Boundary terms in a cluster bound for the Hubbard model with correlated hopping on the cross-linked ladder at n = 1

Spin-½ electrons move on an infinite one-dimensional lattice with sites A and B in each cell. Each cell's bonds, with the far end's cell offset in brackets, are of three types:
  α (legs): A–A(1), B–B(1), with t = 1, κ = 0.4
  β (rungs): A–B, with t = 1, κ = 0.4
  γ (diagonals): A–B(1), B–A(1), with t = −0.5, κ = −0.2
Each site has five bonds.

  H = Σ_bonds [−t T_ij + κ(X_ij + X_ji)] + Σ_sites U d_i,

with T_ij = Σ_σ (c†_iσ c_jσ + h.c.), n_i = n_i↑ + n_i↓, d_i = n_i↑ n_i↓ and X_ij = Σ_σ (c†_iσ c_jσ + h.c.) n_i,−σ. Here U = 4. There is n = 1 electron per site, and e is the ground-state energy per site.

Take the cluster A0 A1 B1 A2, with sites numbered 1 to 4 in that order. Sites are named by position, so B1 is site B of cell 1. Which equalities between the means of equivalent operators raise its lower bound on e most, starting from equal weights?

Bounds are rounded outwards (lower ones down, upper ones up). Gaps and percentages come from the printed numbers.

Averaging a ground state over the lattice's symmetries keeps its energy and gives equivalent terms equal means. All sites are equivalent. So if a cluster operator h has the same total coefficient, for each type of term, as one cell of H − μ Σ n_i, then 2e − 2μ = ⟨h⟩, which is at least the lowest level λ of h over all sectors of particle number and Sᶻ. Each bound has its own best μ, and a cluster's means refer to a mixture of the lowest states of h with the right density. The cluster has the bonds α 12 24, β 23, γ 13 34. Equal weights give
  h = −(T_12 + T_23 + T_24) + 0.5(T_13 + T_34) + 2(d_1 + d_2 + d_3 + d_4) + 0.4(X_12 + X_21 + X_23 + X_24 + X_32 + X_42) − 0.2(X_13 + X_31 + X_34 + X_43) − μ[0.5(n_1 + n_2 + n_3 + n_4)],
and e ≥ −0.5963 at μ ≈ 2.13. The largest sector has 36 states. Some of the means that should agree are (uncertified)
  d_1 0.077, d_2 0.165, d_3 0.048;
  X_12 0.537, X_21 0.519;
  X_23 0.513, X_32 0.414;
  n_1 1.011, n_2 1.016, n_3 0.961.

Upper bounds come from trial states. Uncorrelated sites, filled at random so as to minimize just the on-site terms, have energy 0. A Hartree–Fock state in a doubled cell (local spins up to 0.43, hardly any net spin) gives e ≤ −0.2796. Matrix-product states of bond dimension 16, 40 and 100 give e ≤ −0.3124, −0.3236 and −0.3244. A gap is the distance from a lower bound to −0.3244, relative to the energy 0.3244 gained over the uncorrelated sites.

If operators F and G are equivalent in the lattice, a multiple of F − G may be added to h, and the best one forces ⟨F⟩ = ⟨G⟩. Below, operators are averaged over the permutations generated by (1 4). For the five types of operator whose means disagree most, among simple ones on up to three orbitals, imposing just the most violated relation gives
  d_2 − d_3, with mean 0.117: e ≥ −0.5816;
  X_23 − X_32, with mean 0.099: e ≥ −0.5943;
  n_1 d_2 − n_2 d_1, with mean 0.092: e ≥ −0.5685;
  n_3 d_2 − n_2 d_3, with mean 0.091: e ≥ −0.5739;
  n_2 − n_3, with mean 0.055: e ≥ −0.5948.
Each step below makes such trials and keeps the best, reoptimizing all coefficients. An arrow is a translation, and ~ another symmetry.
step | F | G | their sites | ⟨F⟩, ⟨G⟩ before | both after | lower bound | its rise as a share of the starting gap
1 | n_1 d_2 | n_2 d_1 | A0 A1 ~ A1 A0 | 0.114, 0.022 | 0.057 | −0.5685 | 10%
2 | n_1 | n_2 | A0 → A1 | 1.078, 0.914 | 1.029 | −0.5356 | 12%
3 | X_21 | X_12 | A1 A0 ~ A0 A1 | 0.552, 0.478 | 0.567 | −0.5230 | 4.6%
4 | X_23 | X_32 | A1 B1 ~ B1 A1 | 0.274, 0.153 | 0.165 | −0.5183 | 1.7%
5 | X_31 | X_13 | B1 A0 ~ A0 B1 | −0.189, −0.219 | −0.086 | −0.5180 | 0.1%
6 | n_3 d_1 | n_1 d_3 | B1 A0 ~ A0 B1 | 0.078, 0.046 | 0.057 | −0.5173 | 0.3%
7 | d_3 | d_1 | B1 ~ A0 | 0.103, 0.089 | 0.091 | −0.5131 | 1.5%
8 | d_2 | d_3 | A1 ~ B1 | 0.098, 0.091 | 0.092 | −0.5055 | 2.8%
9 | n_3 | n_1 | B1 ~ A0 | 1.011, 0.996 | 1.000 | −0.5036 | 0.7%

At step 2 the largest mismatch, 0.179 between X_12 and X_21, would have gained 0.0153, against 0.0329 for the one kept. Steps 1 and 6 bring in operators that h did not contain. Rounded to three decimals, the final certificate, at μ = 3.4, adds to h
  −3.884(n_1 d_2 − n_2 d_1) + 3.673(n_1 − n_2) + 0.184(X_21 − X_12) + 0.466(X_23 − X_32) + 0.14(X_31 − X_13) + 1.06(n_3 d_1 − n_1 d_3) + 7.677(d_3 − d_1) + 7.124(d_2 − d_3) + 0.572(n_3 − n_1).
With 0, 1, 2, … electrons the lowest levels are about 0.00, −5.87, −7.36, −7.807, −7.807, −7.807, −7.56, −6.32, −5.60. The proved minimum gives e ≥ [−7.8073 + 3.4 × 2]/2 ≥ −0.5037. A separate certificate, not shown, has less rounded coefficients, and its own minimum over all particle numbers gives −0.5036.

Optimizing the weights of H's terms imposes 7 relations and gives −0.5068. Whole families add to that:
family | more relations | lower bound | share of that gap closed
+ n_i d_j | 3 | −0.5036 | 1.8%
+ the families on up to two orbitals together | 3 | −0.5036 | 1.8%
The single family's largest mismatch at the optimized weights is n_2 d_1 0.056 against n_1 d_2 0.054.
The last row took <0.1 s from a warm start, and the nine chosen relations reach 100% of its gain over their starting point.

The gap 0.1792 of the best bound splits among the terms of H by the difference of their uncertified means:
term | coefficient per site | mean in the bound | in the best trial state | part of the gap
d_i | 4 | 0.09098 | 0.06431 | −0.107
T_ij on α bonds | −1 | 0.86780 | 0.61434 | 0.253
X_ij on α bonds | 0.8 | 0.43322 | 0.30542 | −0.102
T_ij on β bonds | −0.5 | 0.45035 | 0.59108 | −0.070
X_ij on β bonds | 0.4 | 0.14947 | 0.29232 | 0.057
T_ij on γ bonds | 0.5 | −0.54624 | −0.02009 | 0.263
X_ij on γ bonds | −0.4 | −0.23071 | 0.05749 | −0.115

Result: −0.5036 ≤ e ≤ −0.3244, a gap of 55%. The lower bound comes from the separate certificate for step 9. The best mean-field energy found, −0.2796, is too high by 0.0448 to 0.2240.